Two qubits with YY coupling, and two modes with transverse coupling

With Pauli matrices X, Y, Z and untruncated oscillators a and b, in units of a's quantum,
H = Z₁ + Z₂ + Y₁Y₂ + a†a + 1.5b†b + (0.3X₁ + 0.15X₂)(a + a†) + 0.5(X₁ − X₂)(b + b†).
Bound the ground energy E from below, by sums of squares and by constraints on the ground state's moments.

Bounds are rounded outwards (lower ones down, upper ones up). Gaps and percentages come from the printed numbers, unless stated otherwise.

H is real and commutes with Z₁Z₂(−1)^(a†a + b†b). A Ritz state with up to 8 quanta gives E ≤ −2.39213101, which is S ≈ 0.156 below the uncoupled level at −2.236. Dropping the squares A†A with A = 0.3X₁ + 0.15X₂ + a and 1.5A†A with A = (1/3)(X₁ − X₂) + b leaves −107/240 + Z₁ + Z₂ + (73/300)X₁X₂ + Y₁Y₂, so E ≥ −2.5842, a gap of 1.2 S.

Any other squares A†A may be dropped too, if what remains acts on the qubits alone. Letting A combine a, a†, b, b† and qubit operators of the same symmetry gives −2.3951, closing 98% of that gap. Further terms in A, the best pair first, with the runners-up in brackets:
Z₁Z₂a and Z₁Z₂a†: −2.3933, 99% closed (in their place, the pair with Z₁a would reach about −2.3935 and that with X₁X₂a −2.3938).
Z₁a and Z₁a†: −2.39258, 99.8% closed (in their place, the pair with Z₂a would reach about −2.39263 and that with Z₁b −2.39277).

Pruned and rounded, such a certificate is H = R + Σ Qᵢⱼvᵢ†vⱼ, with Q positive semidefinite and given by its lower triangle:
v = (X₁, iY₁, X₂, iY₂, iZ₁Y₂, a, b, b†, Z₁a, Z₁a†, Z₁Z₂a),
Q = [0.599; −0.499, 0.568; 0, −0.252, 0.529; −0.122, 0.337, −0.5, 0.578; 0.163, −0.135, 0, 0.001, 0.064; 0.179, −0.091, 0.121, −0.021, 0.12, 0.795; 0.409, −0.051, −0.414, 0.093, 0.035, 0, 1.451; 0.091, −0.051, −0.086, 0.093, 0.035, 0, 0, 0.049; −0.007, 0, 0.019, −0.024, −0.005, 0, 0.01, −0.009, 0.003; −0.098, 0.121, −0.06, 0.077, −0.026, 0, 0.009, −0.01, 0, 0.028; 0, 0, −0.019, 0.041, 0.029, 0, 0, 0, 0, 0, 0.174].
Expanding reproduces H's terms with oscillators, for example:
X₁a: 0.179 + 0.121 = 0.3
X₂a: 0.121 + 0.029 = 0.15
X₁b: 0.409 + 0.091 = 0.5
X₂b: −0.414 − 0.086 = −0.5
a†a: 0.795 + 0.003 + 0.028 + 0.174 = 1
b†b: 1.451 + 0.049 = 1.5
iY₁a: 0.007 − 0.098 + 0.091 = 0
iY₂a: 0.021 + 0.005 − 0.026 = 0
iY₁b: 0.051 − 0.051 = 0
iY₂b: −0.093 + 0.093 = 0
What remains is R = −2.415, so E ≥ −2.415. This short version closes 88% of the first gap.

Allowing every A that is linear in the oscillators is the same as minimizing ⟨H⟩ over moments of degree 2 with all ⟨A†A⟩ ≥ 0, and gives −2.392181. An eigenstate also has ⟨[H, O]⟩ = 0, which that optimum violates. Of the most violated cases, these four gain most, with shares from unrounded bounds:
[H, X₁X₂a²] = −0.3X₁a − 0.6X₂a − 2X₁X₂a² + 2i(X₁Y₂a² + Y₁X₂a²) has the mean −0.0033. Imposed alone, it closes 1.9% of what is left.
[H, X₂a] = −0.15 − 0.3X₁X₂ − X₂a + 2iY₂a − 2iY₁Z₂a has the mean 4.7e-4. Imposed alone, it closes under 1% of what is left.
[H, iZ₁Y₂a] = 0.3Y₁Y₂ − 0.15Z₁Z₂ − 2X₁a + 2Z₁X₂a − iZ₁Y₂a + 0.6(Y₁Y₂a² + Y₁Y₂a†a) − 0.3(Z₁Z₂a² + Z₁Z₂a†a) + Y₁Y₂ab + Y₁Y₂b†a + Z₁Z₂ab + Z₁Z₂b†a has the mean −4.7e-4. Imposed alone, it closes under 1% of what is left.
[H, X₁a] = −0.3 − 0.15X₁X₂ − X₁a + 2iY₁a − 2iZ₁Y₂a has the mean 3.5e-4. Imposed alone, it closes under 1% of what is left.
A ground state has ⟨O†[H, O]⟩ ≥ 0 as well, since O cannot lower its energy. The cases that limit the fourth moments are
O = a²: ⟨0.6X₁a†²a + 0.3X₂a†²a + 2a†²a²⟩ ≤ 0.
O = ab: ⟨0.5(X₁a†b†a − X₂a†b†a) + 0.3X₁a†b†b + 0.15X₂a†b†b + 2.5a†b†ab⟩ ≤ 0.
O = b²: ⟨X₁b†²b − X₂b†²b + 3b†²b²⟩ ≤ 0.

In the table O runs over the products whose commutator fits the degree, and ⟨Oᵢ†[H, Oⱼ]⟩ is a positive matrix.
constraints | moments | lower bound | gap/S | time
degree 2: squares | 65 | −2.392181 | 3.2e-4 | 20 ms
and [H, O] | 65 | −2.392153 | 1.4e-4 | 20 ms
and O†[H, O] | 65 | −2.392153 | 1.4e-4 | 70 ms
degree 4: squares alone | 291 | −2.392181 | 3.2e-4 | 0.2 s
and O†[H, O] for O = a², ab, b² | 291 | −2.3921329 | 1.2e-5 | 0.2 s
and [H, O] | 291 | −2.39213184 | 5.3e-6 | 0.3 s
and O†[H, O] | 291 | −2.39213104* | 1.9e-7 | 1 s
*Proved, but the solver was too inaccurate to tell whether these constraints give more.
Squares of degree 4 alone gain nothing, as their quartic terms cannot cancel. The solver's residuals are bounded with the ground state's ‖aᵏψ‖ ≤ 0.45ᵏ and ‖bᵏψ‖ ≤ (2/3)ᵏ, which follow from taking those powers for O. Maximizing ⟨H⟩ under the last row's constraints gives E ≤ −2.3921309 with no trial state.

With ⟨H⟩ held below the Ritz bound, the sixth row encloses these moments of the equal mixture of ground states:
moment | first row's optimum (uncertified) | proved
⟨Z₁⟩ | −0.864 | [−0.8643, −0.8642]
⟨Z₂⟩ | −0.880 | [−0.8796, −0.8795]
⟨Y₁Y₂⟩ | −0.393 | [−0.3935, −0.3934]
⟨X₁a⟩ | −0.100 | [−0.0998, −0.0997]
⟨X₂a⟩ | −0.044 | [−0.0439, −0.0438]
⟨X₁b⟩ | −0.142 | [−0.1424, −0.1423]
⟨X₂b⟩ | 0.139 | [0.1392, 0.1393]
⟨a²⟩ | 0.037 | [0.0365, 0.0366]
⟨a†a⟩ | 0.011 | [0.0109, 0.0110]